Two electrons in a lattice of five wells, in one dimension

Two electrons (ħ = m = 1) move in the continuum between hard walls at x = ±10, in the potential v(x) = −cos(πx/2). They have the softened Coulomb repulsion w(r) = 0.5/√(r² + 0.25). E is the lowest singlet, and E′ the lowest triplet.

Bounds, including those on w, one-electron levels and Onsager's cost, are rounded outwards (lower ones down, upper ones up). Tabulated gaps come from the printed numbers.

The lowest one-electron levels are:
orbital | free wavenumber | energy to first order in v | certified at least
1 | (1/20)π | 0.0123 + 0 | −0.3252
2 | (1/10)π | 0.0493 + 0 | −0.3123
3 | (3/20)π | 0.1110 + 0 | −0.2953
4 | (1/5)π | 0.1974 + 0 | −0.2804
5 | (1/4)π | 0.3084 − 0.5000 | −0.2744
Dropping w gives E ≥ −2 × 0.3252 = −0.6504, and w ≥ w(20) ≥ 0.024 raises that to −0.6264.

Onsager: w is positive definite, so the two electrons with countercharges 0.2 and 0.2 at −5.25 and 5.25 have energy ≥ 0, self-terms included. In place of their repulsion, v gains 0.2w(|x + 5.25|) + 0.2w(|x − 5.25|), at a cost of ½(2 + 0.2² + 0.2²)w(0) + 0.04w(10.5) ≤ 1.042. The new levels give E ≥ −2 × 0.272 − 1.042 = −1.586, worse than dropping w.

A preliminary trial state gives E ≤ −0.57. Bazley's inequality w ≥ P[P(w + c)⁻¹P]⁻¹P − c holds for any projection P and shift c > 0. If P keeps the orbital products with energy under the cutoff −0.57 + c, all others stay at or above −0.57, and a finite matrix gives the bound. For the orbitals (1,1) alone, ⟨w⟩ ≈ 0.263 would become 1/0.8216 − 1 ≈ 0.217 at c = 1. The cutoff 0.43 keeps 18 singlets and gives −0.580. The best trial state's main configurations in the first eight orbitals have these uncertified weights.
orbitals | energy | in that matrix's lowest state | in the best trial state
(2,2) | −2 × 0.3123 = −0.6246 | 0.3999 | 0.4000
(1,3) | −0.3252 − 0.2953 = −0.6205 | 0.2787 | 0.2787
(1,1) | −2 × 0.3252 = −0.6504 | 0.2342 | 0.2340
(2,4) | −0.3123 − 0.2804 = −0.5927 | 0.0451 | 0.0451
(3,3) | −2 × 0.2953 = −0.5906 | 0.0256 | 0.0256
(1,5) | −0.3252 − 0.2744 = −0.5996 | 0.0164 | 0.0164
all others | – | 0.0001 | 0.0002

Rayleigh–Ritz gives upper bounds, and gaps are relative to w's effect, 0.0706.
c | cutoff | states | lower | upper | gap | time
1 | 0.43 | 18 | −0.579809 | −0.579785 | 0.034% | 80 ms
3 | 2.43 | 77 | −0.5798031 | −0.5798027 | 0.00057% | 80 ms
10 | 9.43 | 299 | −0.5798032 | −0.5798028 | 0.00057% | 0.19 s
So −0.5798031 ≤ E ≤ −0.5798028. Even without w, the enclosures of the orbital energies would leave a gap of 2.1×10⁻⁷. The trial state has ⟨w⟩ ≈ 0.0468 and largest natural occupations 1.088, 0.888, 0.021, 0.002.

The same method encloses the other state.
state | bound without w | main orbitals and weight | lower | upper | minus E
lowest triplet | −0.6375 | (1,2), 65% | −0.5797864 | −0.5797861 | [0.0000164, 0.0000170]

Other repulsions give:
w | E | E′ − E
0.05/√(r² + 0.25) | [−0.63342, −0.63341] | [0.00353, 0.00355]
0.125/√(r² + 0.25) | [−0.62069, −0.62068] | [0.00092, 0.00094]
0.25/√(r² + 0.25) | [−0.60519, −0.60518] | [0.00018, 0.00020]
0.75/√(r² + 0.25) | [−0.55763, −0.55762] | [0, 0.00002]